Finite-size gap criteria for a qutrit chain with a matrix-product ground state

On an infinite chain with the states |0⟩, |1⟩, |2⟩, Ω has amplitudes ⋯A(s₁)A(s₂)⋯, where
A(0) = [[0,3,0], [0,0,2], [0,0,0]]
A(1) = [[1,0,0], [0,−2,0], [0,0,1]]
A(2) = [[0,0,0], [2,0,0], [0,1,0]]
In H = Σhᵢ, each h projects 3 adjacent sites on the kernel of their density matrix in Ω. Bound the bulk gap Δ.

All bounds are rounded outwards (lower ones down, upper ones up). The percentage width comes from the printed bounds, as does the percentage after “at least”, which is rounded down.

The entries of A(s₁)A(s₂)A(s₃) give the 3-site states that occur in Ω:
(1,1): −12|012⟩ + 6|021⟩ + 6|102⟩ + |111⟩
(1,2): 6|002⟩ + 12|011⟩ + 18|020⟩ − 6|101⟩ + 3|110⟩
(1,3): 6|001⟩ − 12|010⟩ + 6|100⟩
(2,1): 4|022⟩ + 8|112⟩ − 4|121⟩ + 12|202⟩ + 2|211⟩
(2,2): 2|012⟩ − 4|021⟩ − 4|102⟩ − 8|111⟩ − 12|120⟩ − 12|201⟩ + 6|210⟩
(2,3): 2|011⟩ + 4|020⟩ − 4|101⟩ + 8|110⟩ + 12|200⟩
(3,1): 2|122⟩ − 4|212⟩ + 2|221⟩
(3,2): |112⟩ − 2|121⟩ + 2|202⟩ + 4|211⟩ + 6|220⟩
(3,3): |111⟩ + 2|120⟩ + 2|201⟩ − 4|210⟩
They span 9 of 27 dimensions. Products of length 2 span all 3×3 matrices and 3 sites have exactly 9 zero-energy states. So on any longer stretch those differ only by their end indices, and Ω is the infinite chain's only one. The range of h is the orthogonal complement, spanned by these vectors:
|000⟩
|222⟩
|001⟩ − |100⟩; |001⟩ + |010⟩ + |100⟩
|002⟩ − 2|011⟩ + |020⟩; 2|002⟩ − |020⟩ − |101⟩; |101⟩ + 2|110⟩ − |200⟩; 2|002⟩ + 2|011⟩ − |020⟩ + 3|101⟩ + |200⟩
|021⟩ − |102⟩; |120⟩ − |201⟩; 3|012⟩ + 3|021⟩ + 3|102⟩ − |120⟩ − |201⟩ − |210⟩; |012⟩ + 2|021⟩ + 3|102⟩ − 18|111⟩ + 5|120⟩ + 6|201⟩ + |210⟩
|022⟩ − 2|112⟩ + |202⟩; 2|022⟩ − |121⟩ − |202⟩; |121⟩ + 2|211⟩ − |220⟩; 3|022⟩ + 3|121⟩ + |220⟩
|122⟩ − |221⟩; |122⟩ + |212⟩ + |221⟩

H² is H plus anticommutators, and only those of overlapping terms can be negative. Projectors obey {h₁,h₂} ≥ −c(h₁ + h₂), where c² is the largest eigenvalue x < 1 of h₁h₂. Its distinct blocks with such an x above 0:
On the 4 states connected to |0001⟩ h₁ and h₂ have ranks 3 and 3; (9x − 4)(x − 1)² = 0; x = 4/9
On the 10 states connected to |0002⟩ h₁ and h₂ have ranks 7 and 7; x = 0.145
On the 16 states connected to |0012⟩ h₁ and h₂ have ranks 10 and 10; x = 4/9
On the 19 states connected to |0022⟩ h₁ and h₂ have ranks 12 and 12; x = 0.145
So c ≤ 2/3, and likewise 0.986 at distance 2: H² ≥ (1 − 2Σc)H has coefficient −1729/750 and fails.

Finite-size criteria. Let εₘ be the least nonzero level of m consecutive terms. Here ε₅ ≥ 0.2657, so for weights wⱼ the translates of (Σwⱼhⱼ)² sum to at least ε₅(Σwⱼ)²H/5, by Cauchy–Schwarz. That sum counts the products of terms n apart with weight qₙ = Σwⱼwⱼ₊ₙ. Compared with q₂H², it lacks only products of commuting terms, which are ≥ 0, and h² = h and {h,h′} ≤ h² + h′² bound its excess.
Knabe's flat weights: w = (1, 1, 1, 1, 1), q = (5, 4, 3, 2, 1), so 3H² + 4H ≥ (5²/5)·0.2657H, which is empty unless ε₅ > 4/5.
Gosset and Mozgunov's j(m + 1 − j): w = (5, 8, 9, 8, 5), q = (259, 224, 154, 80, 25), so 154H² + 245H ≥ (35²/5)·0.2657H, which is empty unless ε₅ > 1.

The transfer map E(X) = ΣA(s)XA(s)ᵀ is [[1,9,0], [4,4,4], [0,1,1]] on X₁₁,X₂₂,X₃₃, [[−2,6], [2,−2]] on X₁₂,X₂₃ (likewise transposed) and 1 on X₁₃ (likewise transposed). From (x + 4)(x − 1)³(x − 9)(x² + 4x − 8)² = 0 its top eigenvalue is λ = 9, with left eigenvector L = diag(1, 2, 1) and right R = diag(9, 8, 1). The next in modulus is −5.46, so the correlation length is 2.00.

One site has density matrix [[40,0,0], [0,37,0], [0,0,40]]/117. A single mode Σₓe^(ikx)(Oₓ − ⟨O⟩)Ω is orthogonal to Ω, so Δ is at most its energy f/S, where f and S are the Fourier sums over all x of ⟨O₀†HOₓ⟩ and of the connected Cₓ = ⟨O₀†Oₓ⟩. Cₓ and S come from unrounded values. Leaving out each O that repeats a bound:
O | ⟨O⟩ | C₀, C₁, C₂ | f | k | S | Δ ≤
|0⟩⟨0| | 40/117 | 0.225, −0.0998, 0.0292 | 0.369 − 0.227 cos k + 0.0167 cos 2k | π | 0.535 | 1.15
|0⟩⟨1| | 0 | 37/117, −80/1053, 562/9477 | 0.3334 + 0.08275 cos k − 0.004141 cos 2k | π | 89/117 | 0.325
|0⟩⟨2| | 0 | 40/117, 32/351, 32/3159 | 0.551 + 0.141 cos k − 0.0264 cos 2k | 0 | 64/117 | 1.22
|1⟩⟨0| | 0 | 40/117, −80/1053, 562/9477 | 0.613 − 0.0722 cos k + 0.0187 cos 2k | π | 92/117 | 0.896
|1⟩⟨1| | 37/117 | 0.216, 40/1521, −0.0117 | 0.514 + 0.204 cos k − 0.0840 cos 2k | π | 128/1053 | 1.86
Optimizing a plane wave of one tensor B that replaces the A's on 1, 2, 3, 4 sites (18, 54, 162, 486 parameters, 2 s) gives Δ ≤ 0.175, 0.172, 0.171, 0.170 at k = π.

The lower bounds from each length follow, but no length makes a finite-size criterion positive. A semidefinite program also finds a γ for which H² − γH splits into positive m-term pieces and positive distant products, so Δ ≥ γ.
m | largest matrix | εₘ ≥ | unknowns in the program | γ | seconds
3 | 51 | 0.3749 | 458 | 0.112 | 0.3
4 | 141 | 0.2703 | 4210 | 0.157 | 15
5 | 393 | 0.2657 | – | not run | 0.5

So 0.157 ≤ Δ ≤ 0.170, a width of 7.6% of the upper bound. The level ε₅ exceeds Δ by at least 56%.

Multiplying A(0) by t and rebuilding h gives these brackets, from γ on 3 terms and B on 3 sites:
t | correlation length | Δ
1/3 | 2.09 | 0.0588 to 0.0686
1/2 | 2.11 | 0.0783 to 0.0979
1 | 2.00 | 0.112 to 0.171
2 | 2.51 | 0.133 to 0.248
3 | 3.78 | 0.107 to 0.131